Gap of an XYZ ferromagnet at its factorizing field on the kagome lattice

Spins ½ sit on the kagome lattice (each site has 4 neighbours). H sums a term h over the bonds: P + (2/3)Q, where P projects on |↑↑⟩ − 2|↓↓⟩ and Q on the singlet. Bound the least nonzero level Δ in the limit of large tori.

All bounds are rounded outwards (lower ones down, upper ones up). The percentage width comes from the printed bounds.

In Pauli matrices, h = 5/12 − (11/30)XX′ + (1/30)YY′ + (1/12)ZZ′ − (3/20)(Z + Z′). The two uniform products of |↑⟩ ± (√2/2)|↓⟩ have zero energy, and overlap by 1/3 per site.

Upper bounds. Call one ground state's spin 0 and the orthogonal spin 1. Then h gives 01 the energy 11/15 and 11 the energy 1/5, with amplitude 1/15 for 01 ↔ 10 and −√2/5 for 01 ↔ 11. Waves of a few flips become orthogonal to both ground states on large tori. One flip spread evenly over all sites costs 4 × 4/5 = 16/5. The normalized uniform waves of one flip and two on bonds have the matrix [[16/5,−4/5], [−4/5,71/15]], whose lowest level gives Δ ≤ 2.86. The best one-flip Bloch wave found gives Δ ≤ 2.81. Bloch waves of all configurations within 1, 2 moves of one flip (9, 35 per cell, 0.07 s) give 2.72, 2.71, and 94.7% of the best one's weight is on single flips. Allowing up to 5 moves gains nothing in the first 3 digits.

Lower bounds come from H² ≥ γH. In H², products of disjoint bonds are ≥ 0, and adjacent ones obey {h,h′} ≥ −c(h + h′), with c set by the worse parity sector of three spins:
on ↓↑↑, ↑↓↑, ↑↑↓, ↓↓↓: h + h′ = [[8,−5,0,−6], [−5,10,−5,0], [0,−5,8,−6], [−6,0,−6,24]]/15, {h,h′} = [[30,−40,61,−102], [−40,50,−40,60], [61,−40,30,−102], [−102,60,−102,288]]/225, c = 31/120
Also (2/3)h ≤ h² ≤ h. So each bond is left with γ = 2/3 − 6 × 31/120 ≈ −0.88, which proves nothing.

Knabe's argument squares the star of bonds at each site, which counts each adjacent pair once and each h² twice. The star of 4 has gap ≥ 0.64 (a root of 225x⁴ − 1740x³ + 4513x² − 4522x + 1464). Then each bond is left with γ = 0.64 + 0.64 − 1, and Δ ≥ 7/25.
The triangles of bonds have gap 6/5. Square each instead, correct the count of h², and pay c for the adjacent pairs left over. Then each bond is left with γ = 1 × 6/5 − 4 × 31/120, and Δ ≥ 1/6.

A semidefinite program instead splits H² − γH, sharing out its nearby products and each P and Q among clusters so that every cluster's operator is ≥ 0:
clusters added | shapes so far | unknown weights | Δ ≥ | seconds
three connected sites | 2 | 4 | 0.216 | 0.02
a site with its neighbours and all their mutual bonds | 3 | 13 | 0.823 | 0.06
loops of 3 and 6 sites | 4 | 18 | 0.896 | 0.1
all connected sets of 4 | 7 | 40 | 0.906 | 0.1
all connected sets of 5 | 15 | 137 | 1.24 | 0.4
two loops with a common bond, up to 7 sites | 16 | 163 | 1.65 | 0.6
Without the products of disjoint bonds, the last row would give 0.763.

So 1.65 ≤ Δ ≤ 2.71, a width of 39% of the upper bound.